A spin glass with local fields on the square lattice, repeating every 30 sites

The infinite square lattice consists of the integer points (x, y), with metric R² = x² + y². Spins σ = ±1 have H = −Σ J σσ′ − Σ η σ, with bonds on the pairs at R² = 1. The couplings have periods (6,0) and (0,5). Counting x from 0 along each row, the rows y = 0 to 4 of a cell are abcdef, ghijkl, mnopqr, stuvwx, yzABCD. Two letters name a bond, which may cross into the next cell. Unless listed, J = 1 and η = 0.

Sample 1: J = −1 on ab, hi, nt, op, tu, BC; η = −1 on j, l, p, r, C; η = 1 on c, h; η = −2 on s, y; η = 2 on i, t, x, z, B.
Sample 2: J = −1 on cd, ci, kq, sy, tu, tz, wC; η = −1 on f, m; η = 1 on t, u, C; η = −2 on n, q, z; η = 2 on v.
Sample 3: J = −1 on sx, wx, wC; η = −1 on c, k; η = 1 on f, l, p, r, v, y, C, D; η = −2 on d, h; η = 2 on a, g, s, w.
Sample 4: J = −1 on bc, bh, bz, ci, ij, kl, mn, ms, pq, vw, wx; η = −1 on e, k, B; η = 1 on m, x; η = −2 on b, l, v; η = 2 on r.

Bound each sample's ground-state energy per cell, E₀, over all configurations of the infinite lattice.

Per cell, E = −S + 2W, where S is the sum of the strengths |J| and |η|, and W is that sum over the broken (positive) terms. A loop with a negative product of J, or a path [a…b] with a negative product of J and its two end fields, must break one of these terms. If such loops and paths are weighted so that those through each term add to at most its strength, their total weight is at most W. Those tried here repeat no letter, paths have at most 6 terms, and loops must close in the infinite lattice.

Sample 1 has S = 81. Its shortest candidates have 3 terms ([hi], [ij], [rx], [st], [sx], [yz]), and the best weights give W ≥ 6. Breaking hi, ij, rx, st, sx, yz in every cell would pay for these, but gives abhg no break. Allowing up to 4, 5 terms (33, 82 candidates) gives 23/2, 13.
The certificate puts weight 1 on [ij], [rx], [st], [sx], [yz], bcih, opvu, tuAz, vwCB, [hgl], [cdjp], [iont], [BdeC]. So E₀ ≥ −81 + 2·13 = −55.
Setting σ = +1 only on b, c, d, i, t, z, A, B breaks bh, de, dj, ij, io, op, st, uA, vB, yz, h, x (a single letter is a field), so W = 13 and E₀ = −55. The shortest loops and paths proved 46% of W.

Sample 2 has S = 73. Its shortest candidates have 3 terms ([nt], [tu]), and the best weights give W ≥ 1. Breaking t in every cell would pay for these, but gives bcih no break. Allowing up to 4, 5 terms (22, 41 candidates) gives 10, 11.
The certificate puts weight 1 on [nt], bcih, cdBA, klrq, sxDy, vwCB, [feC], [nou], [qpv], [mstz], [vuAz]. So E₀ ≥ −73 + 2·11 = −51.
Setting σ = +1 only on t breaks cd, ci, kq, nt, st, sy, wC, u, v, C, so W = 11 and E₀ = −51. The shortest loops and paths proved 9.1% of W.

Sample 3 has S = 82. Its shortest candidates have 3 terms ([gh], [kl], [wC]), and the best weights give W ≥ 3. Breaking gh, kl, wC in every cell would pay for these, but gives mrxs no break. Allowing up to 4, 5 terms (31, 108 candidates) gives 8, 9.
The certificate puts weight 1 on [gh], [kl], [wC], [abh], [djp], [def], [rxw], [sxD], [cAzy]. So E₀ ≥ −82 + 2·9 = −64.
Setting σ = +1 on the whole cell breaks sx, wx, wC, c, d, h, k, so W = 9 and E₀ = −64. The shortest loops and paths proved 33% of W.

Sample 4 has S = 73. Its shortest candidates have 3 terms ([kl], [lr]), and the best weights give W ≥ 2. Breaking kl, lr in every cell would pay for these, but gives abhg no break. Allowing up to 4, 5, 6, 8 terms (21, 47, 135, 239 candidates) gives 19/2, 11, 11, 12.
The certificate puts weight 1 on [lr], eflk, ijpo, qrxw, vwCB, [bhnm], [bcdB], [eCDx], [kqpv], [lgmr], aghicAzy, abztsyDf. So E₀ ≥ −73 + 2·12 = −49.
Setting σ = +1 only on h, i, m, q, r, w breaks bc, bz, gh, gm, hn, io, kl, kq, lr, rx, wC, x, so W = 12 and E₀ = −49. The shortest loops and paths proved 17% of W. A ground state can break terms with spare strength only at zero density, and here these are de, dj, jk, ms, no, nt, ou, sx, tu, uv, uA, AB, v.

All this took 0.3 s, with the cell's loops and paths already listed.